Lowest subband of a pair of parallel wires with 450 meV barriers

In this cross-section the outer rectangles reach to infinity. The inner columns are 4, 5 and 8 nm wide, and the inner row is 5 nm high.

  1    2    3    4    5
  6   [7]   8   [9]  10
 11   12   13   14   15

Brackets mark the well material, with V = 0 and effective mass m = 0.025. Elsewhere V = 450 meV and m = 0.067. Bound the lowest level E of −∇·c∇ + V in the plane, where c = (38.1/m) meV·nm². Then bound the probabilities of some well-occupied rectangles.

Bounds, including those on probabilities, are rounded outwards (lower ones down, upper ones up). Gaps and the probabilities' ranges come from the printed bounds.

In meV and nm, c = 1524 in the well and 568.7 outside. Motion along any one column or row costs at least that line's one-dimensional lowest level ε.

line | well widths | ε ≥
column 1, 6, 11 | no well | 450
column 2, 7, 12 | 5 nm | 136.2
column 3, 8, 13 | no well | 450
column 4, 9, 14 | 5 nm | 136.2
column 5, 10, 15 | no well | 450
row 1, 2, 3, 4, 5 | no well | 450
row 6, 7, 8, 9, 10 | 4 nm and 8 nm | 80.3
row 11, 12, 13, 14, 15 | no well | 450

With ε as the potential along the other axis, and the smaller c throughout, the adiabatic bound is E ≥ 184.5 by columns and 177.3 by rows. Hard walls around an 8×5 nm rectangle give E ≤ 1524×89π²/1600 ≤ 836.7, too high to show binding.

Hersch's method gives each shared border its own number p, and adds p∫ψ² over that border to the energy on one side and −p∫ψ² on the other, which changes nothing in total. Each rectangle then separates into intervals with these Robin coefficients at their ends (c∂ψ/∂n + pψ = 0), and E is at least the lowest rectangle's level. The table gives each interval's two coefficients and its ground state, with rounded constants and coordinates measured within the rectangle, and adds up the exact levels, each rounded down.

rectangle | x ends: ground state | y ends: ground state | level ≥
1 | (open, −218): exp(0.383x) | (−301, open): exp(−0.529y) | 450 − 83.6 − 159.4 = 207.0
2 | (218, −182): sinh(0.315x + 1.2) | (−326, open): exp(−0.573y) | 450 − 56.5 − 186.9 = 206.6
3 | (182, −259): cosh(0.457x + 0.87) | (−266, open): exp(−0.468y) | 450 − 118.9 − 124.5 = 206.6
4 | (259, 261): sin(0.262(8−x) + 0.52) | (−400, open): exp(−0.703y) | 450 + 39.1 − 281.4 = 207.7
5 | (−261, open): exp(−0.459x) | (−265, open): exp(−0.466y) | 450 − 119.8 − 123.5 = 206.7
6 | (open, −430): exp(0.756x) | (301, 301): cos(0.380y − 0.95) | 450 − 325.2 + 81.9 = 206.7
7 | (430, 64): cos(0.252x − 0.84) | (326, 326): cos(0.269y − 0.67) | 96.6 + 110.1 = 206.7
8 | (−64, −425): cosh(0.749x − 0.15) | (266, 266): cos(0.364y − 0.91) | 450 − 318.7 + 75.2 = 206.5
9 | (425, 425): cos(0.224x − 0.89) | (400, 400): cos(0.293y − 0.73) | 76.2 + 130.4 = 206.6
10 | (−425, open): exp(−0.747x) | (265, 265): cos(0.363y − 0.91) | 450 − 317.7 + 75.0 = 207.3
11 | (open, −218): exp(0.383x) | (open, −301): exp(0.529y) | 450 − 83.6 − 159.4 = 207.0
12 | (218, −182): sinh(0.315x + 1.2) | (open, −326): exp(0.573y) | 450 − 56.5 − 186.9 = 206.6
13 | (182, −259): cosh(0.457x + 0.87) | (open, −266): exp(0.468y) | 450 − 118.9 − 124.5 = 206.6
14 | (259, 261): sin(0.262(8−x) + 0.52) | (open, −400): exp(0.703y) | 450 + 39.1 − 281.4 = 207.7
15 | (−261, open): exp(−0.459x) | (open, −265): exp(0.466y) | 450 − 119.8 − 123.5 = 206.7

Hence E ≥ 206.5, set by rectangle 8. Subdividing tightens this. Each row below uses the optimal p on its grid for the lower bound, and Rayleigh–Ritz with piecewise biquadratic functions for the upper one. Those end in exponential tails.

parts per inner side | per open side | numbers p | lower | upper | gap/upper | time
1 | 1 | 22 | 206.8 | 209.4 | 1.2% | 8 ms
2 | 2 | 104 | 206.9 | 208.1 | 0.58% | 20 ms
4 | 4 | 448 | 207.24 | 207.64 | 0.19% | 60 ms
8 | 8 | 1856 | 207.39 | 207.52 | 0.063% | 0.3 s
16 | 17 | 8068 | 207.453 | 207.497 | 0.021% | 1.1 s

Against 207.497, the adiabatic 184.5 is 11% too low, Hersch's 206.5 is 0.48% too low, and the hard-wall value is 4.03 times as high.

Add a potential ±v where the ground state has probability P. As a trial state it gives E(±v) ≤ E ± vP, so with E ≤ 207.497, Hersch's lower bounds on E(+v) and E(−v) confine P.

place | v | E(+v) ≥ | E(−v) ≥ | proved range of P | best trial state
9 | 5 | 211.259 | 203.511 | 75.2% to 79.8% | 77.5%
4 | 5 | 207.751 | 207.025 | 5.0% to 9.5% | 7.3%
8 | 5 | 207.555 | 207.223 | 1.1% to 5.5% | 3.3%
10 | 5 | 207.553 | 207.225 | 1.1% to 5.5% | 3.3%
the barrier | 5 | 208.508 | 206.262 | 20.2% to 24.7% | 22.5%